Orientation of ²⁷Al¹²⁷I in 8 kV/cm and 20 GW/cm²

Treat ²⁷Al¹²⁷I as a rigid linear rotor with B = 3.477 GHz. A static field of 8 kV/cm acts on its dipole of 2.07 D, and a nonresonant laser of 20 GW/cm², polarized along that field, acts on its polarizability anisotropy of 6.3 Å³ (B3LYP/def2-TZVPPD). The coupling is 0.5034 GHz per D·kV/cm and 0.3163 GHz per Å³·GW/cm². In units of B, rounded, with constants dropped and nuclear spin ignored,

H = J² − 2.4 cos θ − 11.5 cos²θ,

where θ is the angle between axis and field. The angular momentum J has projection M = 0 on the field. Bound the lowest energy E in this sector, and its ⟨cos θ⟩. All claims are about this model, not about experiment.

Bounds, including derived ones and the tabulated min U and max U, are rounded outwards (lower ones down, upper ones up). Slacks come from the printed numbers.

Put c = cos θ and write the state's θ dependence as f(c). Then H takes f to −(1 − c²)f″ + 2cf′ + (−2.4c − 11.5c²)f. Dropping the derivatives gives E ≥ −13.90, from c = 1. The field-free state f = 1 has ⟨c⟩ = 0 and ⟨c²⟩ = 1/3, so E ≤ −3.833.

For f = exp(∫W dc) the local energy is

U = −2.4c − 11.5c² + 2cW − (1 − c²)(W′ + W²),

and Barta's inequalities put E between its least and greatest values on [−1, 1]. The least is concave in W, so finding a good polynomial W is a convex problem.

W = 1.2 gives U = −1.44 − 10.06c², with minima −11.50 at c = ±1.

W = 1.3 + 1.73c gives U = −3.42 − 4.298c − 7.6129c² + 4.498c³ + 2.9929c⁴, with minima −8.240 at c = −1 and −8.249 at c = 0.85.

W = 2.059 + 1.815c − 0.859c² gives U ≈ −6.05448 − 4.03817c − 1.57238c² + 7.15634c³ − 0.98102c⁴ − 3.11817c⁵ + 0.73788c⁶, with minima −7.8700 at c = −1, −7.8703 at c = 0.71 and −7.8700 at c = 1.

In the table, Ritz's upper bound uses a polynomial f of one degree more than W. Degree 25 gives E ≤ −7.80797118, which is 3.97 below the field-free state's energy. Slack is the distance from min U up to that bound, relative to 3.97. The moments are those of the dual optimum, an uncertified distribution on the lowest points of U.

degree of W | min U | slack | max U | Ritz | ⟨c⟩ | ⟨c²⟩ | time
0 | −11.5 | 93% | −1.4 | −5.8 | 0.000 | 1.000 | 30 ms
1 | −8.25 | 11% | −2.8 | −7.26 | 0.720 | 0.741 | 50 ms
2 | −7.871 | 1.6% | −5.1 | −7.70 | 0.814 | 0.721 | 70 ms
3 | −7.8167 | 0.22% | −6.6 | −7.794 | 0.827 | 0.720 | 90 ms
5 | −7.80891 | 0.024% | −4.9 | −7.807897 | 0.826 | 0.720 | 200 ms
7 | −7.80825 | 0.0070% | −7.46 | −7.80797105 | 0.830 | 0.720 | 300 ms
10 | −7.808004 | 0.00083% | −7.743 | −7.80797118 | 0.830 | 0.720 | 500 ms

The state of degree 25 has ⟨c⟩ = 0.830 and ⟨c²⟩ = 0.720. Altogether −7.808004 ≤ E ≤ −7.80797118, or about −27.15 GHz for ²⁷Al¹²⁷I. Barta's lower bound is closer than Ritz's upper one at degree 1, 2 and 3. The constant W = 2.4/2 would make U flat, and the bound exact, if the cos²θ coupling were W² ≈ 1.44 in place of 11.5.

E is concave in the coupling x = 2.4 of cos θ, with slope −⟨cos θ⟩. Lower bounds on either side (each from its own W), with the Ritz bound at x (rounded up), therefore enclose the slope. W of degree 0 gives E ≥ −13 at x = −7.6 and E ≥ −17 at 12.4, so (−13 + 7)/10 ≤ ⟨cos θ⟩ ≤ (−7 + 17)/10, or −0.6 ≤ ⟨cos θ⟩ ≤ 1.0 (one side is trivial). W of degree 1 gives E ≥ −7 at x = −0.6 and E ≥ −10.5 at 5.4, so (−7 + 7.8)/3 ≤ ⟨cos θ⟩ ≤ (−7.8 + 10.5)/3, or 0.26 ≤ ⟨cos θ⟩ ≤ 0.90. W of degree 10 gives E ≥ −7.72507 at x = 2.3 and E ≥ −7.89102 at 2.5, so (−7.72507 + 7.80797)/0.1 ≤ ⟨cos θ⟩ ≤ (−7.80797 + 7.89102)/0.1, or 0.8290 ≤ ⟨cos θ⟩ ≤ 0.8305. The mean dipole of ²⁷Al¹²⁷I along the field is between 1.7160 and 1.7192 D.

Gaps and ratios use the printed bounds unless stated. Intermediate decimals and uncertified values are each rounded from full precision. The final lower bound is the table's at degree 10.